One electron on the bare nuclei of C₂H₄OS (SMILES O=CCS)

The 8 nuclei of C₂H₄OS are fixed by this idealized Z-matrix, in bohr and degrees:
O1
C2 O1 2.3
C3 C2 2.85 O1 123
S4 C3 3.4 C2 109 O1 120
H5 C2 2.1 O1 121 C3 180
H6 C3 2.05 C2 110 O1 0
H7 C3 2.05 C2 109 O1 −120
H8 S4 2.55 C3 96 C2 −65
One nonrelativistic electron in ℝ³ has H = −½Δ − Σ Zᵢ/rᵢ in atomic units. We enclose the deepest levels of this ion, C₂H₄OS³⁹⁺.

Bounds are rounded outwards (lower ones down, upper ones up). Percentages come from the printed numbers.

Near a nucleus Z, the other 7 attract by Φ + U₁ + U₂ + …, where the multipole Uₗ has the angular mean square (Mₗrˡ)²/(2l+1), so M₁ is the field. Its 1s level should be near e = −Z²/2 − Φ. Distances are shown rounded, but all sums use them unrounded.
S4: Φ = 8/6.88 + 6/5.10 + 6/3.4 + 1/5.62 + 1/4.52 + 1/4.53 + 1/2.55 ≈ 5.116, so e ≈ −133.116. The fields, 0.52 from C3, 0.23 from C2, 0.17 from O1, 0.15 from H8 and 3 more, combine to M₁ = 1.00; M₂ = 0.190 and M₃ = 0.058.

Cutting space into disjoint balls and their exterior, with Neumann conditions, lowers every level. For a nucleus alone in a ball of radius d, the slopes of hydrogen's regular s and p solutions at Zd give floors, in units of Z²: S (d = 1) has its first two levels above −0.501×256 and −0.126×256; O (d = 0.7) has no level under −0.503×64; C (d = 0.7) has no level under −0.522×36; H (d = 0.6) has no level under −2.557. In O1's ball the others attract by at most Σ Z/(distance − 0.7) ≈ 6/1.6 + 6/3.83 + 16/6.18 + 1/3.13 + 1/4.10 + 1/5.13 + 1/5.75, which rounds up to 8.9. The exterior's potential is harmonic, so it is lowest on some ball's surface. For each ball, here are that attraction, the floors under its first two levels, and the floor under the potential on its surface.
ball | others | first | second | surface
O1 | 8.9 | −41.1 | – | −20.4
C2 | 13.0 | −31.8 | – | −21.6
C3 | 12.9 | −31.7 | – | −21.5
S4 | 6.8 | −135.1 | −39.1 | −22.8
H8 (the worst H) | 13.0 | −15.6 | – | −14.7
So at most one level lies under ρ = −41.1, set by O1's first level, and the ground energy is at least −135.1, against −800 for the united atom. The balls tried give no ρ a full hartree above the 1s levels of C and O, so those aren't enclosed.

With that count, Temple's lower bound lies about σ²/(−41.1 − e) under the energy of a trial function with variance σ². A plain 1s has σ² ≈ M₁²/Z² + 9M₂²/2Z⁴ + 45M₃²/Z⁶. The factor 1 + Σ Uₗ(1/(lZ²) + r/((l+1)Z)), over l ≤ L, cancels those multipoles and gains about 9M₁²/4Z⁴ + 15M₂²/2Z⁶ + 525M₃²/8Z⁸.
S4: σ² ≈ 1.00²/256 + 0.190²/14564 + 0.058²/372827 ≈ 0.0039, and with every remainder bounded it is at most 0.0040, costing 0.0040/92.0 = 4.3×10⁻⁵. Polarizing gains 3.4×10⁻⁵ + 1.6×10⁻⁸ + 5.1×10⁻¹¹, and leaves σ² ≤ 2.7×10⁻⁶, 1.9×10⁻⁸, 8.6×10⁻⁹ for L = 1, 2, 3.

Temple's and Ritz's bounds take 90 ms of interval arithmetic. The table has the level's enclosure without polarization, its widths before rounding as L grows, and the best enclosure.
level | near | L=0 | widths at L=1, 2, 3 | best | width/Φ
1 | S4 | [−133.115811, −133.115768] | 3×10⁻⁸, 2×10⁻¹⁰, 9×10⁻¹¹ | [−133.115802654, −133.115802653] | 2×10⁻⁸%

To more digits S4's e is in [−133.1157683, −133.1157682], so level 1 lies between 3.43×10⁻⁵ and 3.45×10⁻⁵ below it. The balls' −135.1 was 1.5% too low.